Proving the ground-state spin of a six-site piece of the triangular lattice as a hopping varies

The sites, with one orbital each, lie on a triangular grid:

 1   2   3
   4   5   6

The nine nearest-neighbour bonds are 1–2–3, 4–5–6, 1–4, 2–4, 2–5, 3–5 and 3–6. The Hamiltonian is H = −t Σ hᵢⱼ + U Σ nᵢ↑nᵢ↓, where hᵢⱼ = Σσ (c†ᵢσ cⱼσ + h.c.) hops along a bond. Here t = 1 and U = 8, so energies are in units of t.

Let H(λ) be this Hamiltonian with the hopping on 1–4 and 3–6 multiplied by λ. E(S) is the finite model's lowest energy with six electrons and total spin S. Which spin is lowest at each point of 0.4 ≤ λ ≤ 1?

Lower bounds are rounded down, intervals where the spin is proved are rounded inwards, and those that contain a crossing outwards. Percentages come from the printed intervals.

Values on a grid prove nothing in between, but each E is a minimum of functions linear in λ, and so is concave. It therefore lies above the chord through any two lower bounds, between their points, and below the straight line ⟨H(λ)⟩ of any one trial state, whose slope is that state's hopping energy on the scaled bonds per unit λ. The lower bounds below come from verified Cholesky factorizations (the numbers of multiplets are 175 for S = 0 and 189 for S = 1; 0.2 s in all), and the lines from the lowest state at each point, rounded upwards.

λ | E(0) ≥ | line above E(0) | E(1) ≥ | line above E(1) | other spins ≥
0.4 | −1.7338 | −1.5882 − 0.3636λ | −1.8737 | −1.8728 − 0.0019λ | −1.2606
0.66 | −1.8766 | −1.3925 − 0.7332λ | −1.8792 | −1.85 − 0.044λ | −1.2815
0.7 | −1.9071 | −1.3526 − 0.792λ | −1.8812 | −1.8433 − 0.0539λ | −1.2855
1 | −2.2185 | −0.91 − 1.3083λ | −1.9421 | −0.9228 − 1.0191λ | −1.3276

The lines above E(0) from λ = 0.7 and 1 meet at λ ≈ 0.85725, at a height of −2.0315. The nearest rival chord, under E(1), is at −1.9131 there and clears both ends too, so S = 0 on that whole interval. Between λ = 0.66 and 0.7, the chord under E(0) minus the line −1.85 − 0.044λ above E(1) goes from 0.00244 to −0.0263, which gives S = 1 from 0.66 up to 0.6633. Between λ = 0.7 and 0.66, the chord under E(1) minus the line −1.3526 − 0.792λ above E(0) goes from 0.0258 to −0.00388, which gives S = 0 from 0.7 down to 0.666. The points were chosen one at a time, each near the middle of a long stretch that was still open. Using every interval's chords and the lines from its two ends, they decide this much:

point added | proved | share of the range left open
0.4 and 1 | S = 1 on (0.4, 0.573); S = 0 on (0.769, 1) | 33%
0.7 | S = 1 on (0.4, 0.65); S = 0 on (0.667, 1) | 2.8%
0.66 | S = 1 on (0.4, 0.6633); S = 0 on (0.6641, 1) | 0.13%

The triplet and the singlet cross somewhere in 0.6633 ≤ λ ≤ 0.6641. At λ = 0.66 their lines' slopes are −0.044 and −0.7332, so raising λ favours the singlet.